Proving the ground-state spin of a seven-site cluster with 11 bonds as the repulsion varies

The seven sites have one orbital each, and the 11 bonds are 1–2–3–4–5–6, 1–5, 1–6, 2–4, 2–5, 2–6 and 5–7. The Hamiltonian is H = −t Σ hᵢⱼ + U Σ nᵢ↑nᵢ↓, where hᵢⱼ = Σσ (c†ᵢσ cⱼσ + h.c.) hops along a bond. Here t = −1, so energies are in units of |t|.

E(S) is the finite model's lowest energy with five electrons and total spin S. Which spin is lowest at each point of 3 ≤ U ≤ 8?

Lower bounds are rounded down, intervals where the spin is proved are rounded inwards, and those that contain a crossing outwards. Percentages come from the printed intervals.

The one-electron levels are −1.921, −1.542, −1, −0.719, 0.469, 1.113 and 3.600, so five free electrons leave an open shell, with one in the orbital at −1. Values on a grid prove nothing in between, but each E is a minimum of functions linear in U, and so is concave. It therefore lies above the chord through any two lower bounds, between their points, and below the straight line ⟨H(U)⟩ of any one trial state, whose slope is that state's number of doubly occupied sites. The lower bounds below come from verified Cholesky factorizations (the numbers of multiplets are 490 for S = 1/2 and 224 for S = 3/2; 0.8 s in all), and the lines from the lowest state at each point, rounded upwards.

U | E(1/2) ≥ | line above E(1/2) | E(3/2) ≥ | line above E(3/2) | other spins ≥
3 | −6.0392 | −7.1768 + 0.3793U | −5.9142 | −6.6779 + 0.2547U | −4.7131
4 | −5.7135 | −6.8241 + 0.2777U | −5.6937 | −6.4522 + 0.1897U | −4.7131
4.24 | −5.6494 | −6.7384 + 0.2569U | −5.6497 | −6.3997 + 0.177U | −4.7131
4.4 | −5.6095 | −6.6719 + 0.2415U | −5.6221 | −6.3654 + 0.169U | −4.7131
5 | −5.4977 | −6.2083 + 0.1422U | −5.5289 | −6.242 + 0.1427U | −4.7131
6 | −5.3749 | −6.0189 + 0.1074U | −5.4039 | −6.0583 + 0.1091U | −4.7131
8 | −5.2032 | −5.7503 + 0.0684U | −5.2318 | −5.7715 + 0.0675U | −4.7131

The lines above E(3/2) from U = 6 and 8 meet at U ≈ 6.8942, at a height of −5.3061. The nearest rival chord, under E(1/2), is at −5.2981 there and clears both ends too, so S = 3/2 on that whole interval. Between U = 4 and 4.24, the chord under E(3/2) minus the line −6.8241 + 0.2777U above E(1/2) goes from 0.0196 to −0.003048, which gives S = 1/2 from 4 up to 4.207. The points were chosen one at a time, each near the middle of a long stretch that was still open. Using every interval's chords and the lines from its two ends, they decide this much:

point added | proved | share of the range left open
3 and 8 | S = 1/2 on (3, 3.51); S = 3/2 on (7.72, 8) | 84%
6 | S = 1/2 on (3, 3.59); S = 3/2 on (5.75, 8) | 43%
5 | S = 1/2 on (3, 3.66); S = 3/2 on (4.76, 8) | 22%
4 | S = 1/2 on (3, 4.17); S = 3/2 on (4.58, 8) | 8.2%
4.4 | S = 1/2 on (3, 4.198); S = 3/2 on (4.265, 8) | 1.3%
4.24 | S = 1/2 on (3, 4.232); S = 3/2 on (4.243, 8) | 0.22%

The doublet and the quartet cross somewhere in 4.232 ≤ U ≤ 4.243. At U = 4.24 their lines' slopes are 0.2569 and 0.177, so raising U favours the quartet.